The total spin of the ground state of a Heisenberg magnet on a tree of seven sites

Site i has spin sᵢ and spin vector Sᵢ (ħ = 1). How large can the total spin of a ground state be, and how much does a larger spin cost?
  H = 2S₁·S₂ + S₂·S₃ + S₃·S₄ + 2S₃·S₅ + 2S₅·S₆ + 2S₅·S₇, with all spins 1/2

Bounds are rounded outwards (lower ones down, upper ones up). Percentages come from the rounded numbers as printed.

First take 4a + 4b + 3c − 2d, where a = (1,2)(3,4)(5,6), b = (1,2)(3,4)(5,7), c = (1,2)(3,5)(4,6), d = (1,2)(3,7)(5,6) are products of singlets (↑↓ − ↓↑)/√2, with the free spin up. Between two of them, Sᵢ·Sⱼ is −3/4 or 3/4 times the overlap if their bonds link i to j in an odd or even number of steps, and otherwise 0. So
  ⟨a|H|a⟩ = (3/4)(−2 − 1 − 2) = −15/4
  ⟨a|b⟩ = 1/2, ⟨a|H|b⟩ = (3/8)(−2 − 1 − 2 − 2) = −21/8
  ⟨a|c⟩ = 1/2, ⟨a|H|c⟩ = (3/8)(−2 − 1 − 2 − 2) = −21/8
  ⟨a|d⟩ = 1/2, ⟨a|H|d⟩ = (3/8)(−2 − 1 − 2) = −15/8
  ⟨b|H|b⟩ = (3/4)(−2 − 1 − 2) = −15/4
  ⟨b|c⟩ = 1/4, ⟨b|H|c⟩ = (3/16)(−2 − 1 − 2 − 2 − 2) = −27/16
  ⟨b|d⟩ = 1/4, ⟨b|H|d⟩ = (3/16)(−2 − 1 + 2 − 2 − 2) = −15/16
  ⟨c|H|c⟩ = (3/4)(−2 − 2) = −3
  ⟨c|d⟩ = 1/4, ⟨c|H|d⟩ = (3/16)(−2 − 1 − 2 − 2 + 2) = −15/16
  ⟨d|H|d⟩ = (3/4)(−2 − 2) = −3
and ⟨H⟩ = [16·(−15/4) + 32·(−21/8) + 24·(−21/8) − 16·(−15/8) + 16·(−15/4) + 24·(−27/16) − 16·(−15/16) + 9·(−3) − 12·(−15/16) + 4·(−3)]/[16 + 32·(1/2) + 24·(1/2) − 16·(1/2) + 16 + 24·(1/4) − 16·(1/4) + 9 − 12·(1/4) + 4] = −1161/256 ≤ −4.5351.

If the spins of two groups of sites add up to p ≥ q, the scalar product of their spin vectors is at least −q(p + 1). Two groups of sites whose spins add up to p and q have, at total spin S, a scalar product of at least [S(S+1) − p(p+1) − q(q+1)]/2. When a block's field μ equals one of its allowed values of S, S(S+1)/2 − μS is least there. A multiplet of spin 3/2 or more has a member with Σᵢ Sᵢᶻ ≥ 3/2. On it, write H as the sum of the left sides in
  S₁·S₂ − (S₁ + S₂)ᶻ ≥ (2 − 2·(3/4))/2 − 1 = −3/4
  S₃·S₄ − (S₃ + S₄)ᶻ ≥ −3/4
  (2/3)S₃·S₅ ≥ −(2/3)·(1/2)·(3/2) = −1/2
  S₂·(S₁ + S₃) ≥ −(1/2)·2 = −1
  (2/3)[S₅·(S₆ + S₇) − (3/2)(S₅ + S₆ + S₇)ᶻ] ≥ (2/3)[(15/4 − 3/4 − 2)/2 − 9/4] = −7/6
  (4/3)S₅·(S₃ + S₆ + S₇) ≥ −(4/3)·(1/2)·(5/2) = −5/3
  Σᵢ Sᵢᶻ ≥ 3/2
The shared terms add up: 1 + 1 = 2 for S₁·S₂; −1 + 1 = 0 for S₁ᶻ, S₂ᶻ, S₃ᶻ, S₄ᶻ; 2/3 + 4/3 = 2 for S₃·S₅, S₅·S₆, S₅·S₇; −(2/3)·(3/2) + 1 = 0 for S₅ᶻ, S₆ᶻ, S₇ᶻ. So its energy is at least −13/3 ≥ −4.3334.

Every ground state therefore has spin 1/2, and reaching spin 3/2 costs at least −13/3 + 1161/256 = 155/768 ≥ 0.2018. Numerically (uncertified) the two energies are −4.610 and −3.905, so that is 29% of the true cost.